A particle in a convex octagon

The vertices are A(5, 0), B(8, 0), C(9, 3), D(7, 5), E(1, 4), F(0, 3), G(0, 2) and H(1, 1). Bound the lowest eigenvalue λ of the continuum −∇² with hard walls.

Bounds are rounded outwards (lower ones down, upper ones up), and mean energies are rounded up. Gaps and errors come from the printed bounds.

Each side has a linear function d that vanishes on it, and a point's distance from it is d/|∇d|.

side | function | length | value at (11/2, 5/2) | length/distance
AB | d₁ = y | 3 | 5/2 | 6/5
BC | d₂ = y + 24 − 3x | √10 | 10 | 1
CD | d₃ = 12 − x − y | 2√2 | 4 | 1
DE | d₄ = x + 23 − 6y | √37 | 27/2 | 74/27
EF | d₅ = x + 3 − y | √2 | 6 | 1/3
FG | d₆ = x | 1 | 11/2 | 2/11
GH | d₇ = x + y − 2 | √2 | 6 | 1/3
HA | d₈ = x + 4y − 5 | √17 | 21/2 | 34/21

The area is S = 33.5, the perimeter P = 23.025, and the last column adds up to Q = 8.4083. As 7d₁ + d₃ + d₄ = 35, the inradius is R ≤ 35/(7 + √2 + √37) ≤ 2.415. With j = 2.4048255… the first zero of J₀, the classical inequalities for convex regions give:

name | inequality | bound
Hersch | λ ≥ (π/2R)² | 0.4230
Makai | λ ≥ (πP/4S)² | 0.2913
Faber–Krahn | λ ≥ πj²/S | 0.5423
Pólya–Szegő | λ ≤ j²Q/2S | 0.7258
Pólya | λ ≤ (πP/2S)² | 1.166

Next, |∇ψ|² = (1/3)(∂yψ)² + (1/7)(∂xψ − 2∂yψ)² + (2/21)(3∂xψ + ∂yψ)². The longest chords in these directions are 5×(0, 1) (between D and (7, 0)), (31/13)×(1, −2) (between B and (73/13, 62/13)) and (5/2)×(3, 1) (between H and (17/2, 7/2)). On a chord t×v, the squared derivative along v costs at least π²/t², so λ ≥ π²(1/75 + 169/6727 + 8/525) ≥ 0.5299.

Barta's bound is the infimum of −∇²φ/φ for a positive φ. With φ = d₁^0.5 d₂^0.8 d₃^0.5 d₄^0.7 d₅^0.3 d₆^0.7 d₇^0.3 d₈^0.5 that ratio is

0.25/d₁² + 1.6/d₂² + 0.5/d₃² + 7.77/d₄² + 0.42/d₅² + 0.21/d₆² + 0.42/d₇² + 4.25/d₈² − 0.8/(d₁d₂) + 0.5/(d₁d₃) + 4.2/(d₁d₄) + 0.3/(d₁d₅) − 0.3/(d₁d₇) − 2/(d₁d₈) − 1.6/(d₂d₃) + 10.08/(d₂d₄) + 1.92/(d₂d₅) + 3.36/(d₂d₆) + 0.96/(d₂d₇) − 0.8/(d₂d₈) − 3.5/(d₃d₄) + 0.7/(d₃d₆) + 0.6/(d₃d₇) + 2.5/(d₃d₈) − 2.94/(d₄d₅) − 0.98/(d₄d₆) + 2.1/(d₄d₇) + 16.1/(d₄d₈) − 0.42/(d₅d₆) + 0.9/(d₅d₈) − 0.42/(d₆d₇) − 0.7/(d₆d₈) − 1.5/(d₇d₈).

Exact Bernstein coefficients on 21 triangles show it to be at least 0.482. At (5.1, 2.1), where d = (2.1, 10.8, 4.8, 15.5, 6, 5.1, 5.2, 8.5), it is 0.4837. This bound is below Faber–Krahn's.

Crouzeix–Raviart elements prove λ₂ ≥ 1.19, so Temple's bound is mean − variance/(1.19 − mean). The trial states are d₁d₂d₃d₄d₅d₆d₇d₈ times a polynomial. The mean energy and variance below belong to the polynomial that is best for Temple, and Rayleigh's upper bound has its own.

degree | terms | mean | variance | Temple | Rayleigh | gap/Rayleigh | time
0 | 1 | 0.7895 | 0.24867 | 0.1686 | 0.7895 | 79% | 10 ms
1 | 3 | 0.7733 | 0.2465 | 0.1817 | 0.7450 | 76% | 10 ms
2 | 6 | 0.7440 | 0.2249 | 0.2397 | 0.7050 | 66% | 20 ms
4 | 15 | 0.7445 | 0.19485 | 0.3071 | 0.6847 | 55% | 20 ms
6 | 28 | 0.7360 | 0.164 | 0.3747 | 0.6785 | 45% | 40 ms
8 | 45 | 0.7244 | 0.13786 | 0.4283 | 0.6764 | 37% | 70 ms

Lehmann–Goerisch with 1071 quintic finite-element functions gives 0.6745258 ≤ λ ≤ 0.6745267. Measured from the latter, Temple's error at degree 8 is about 130 times Rayleigh's. At A, with 166.0°, ψ grows as r^1.08, but these polynomials as r².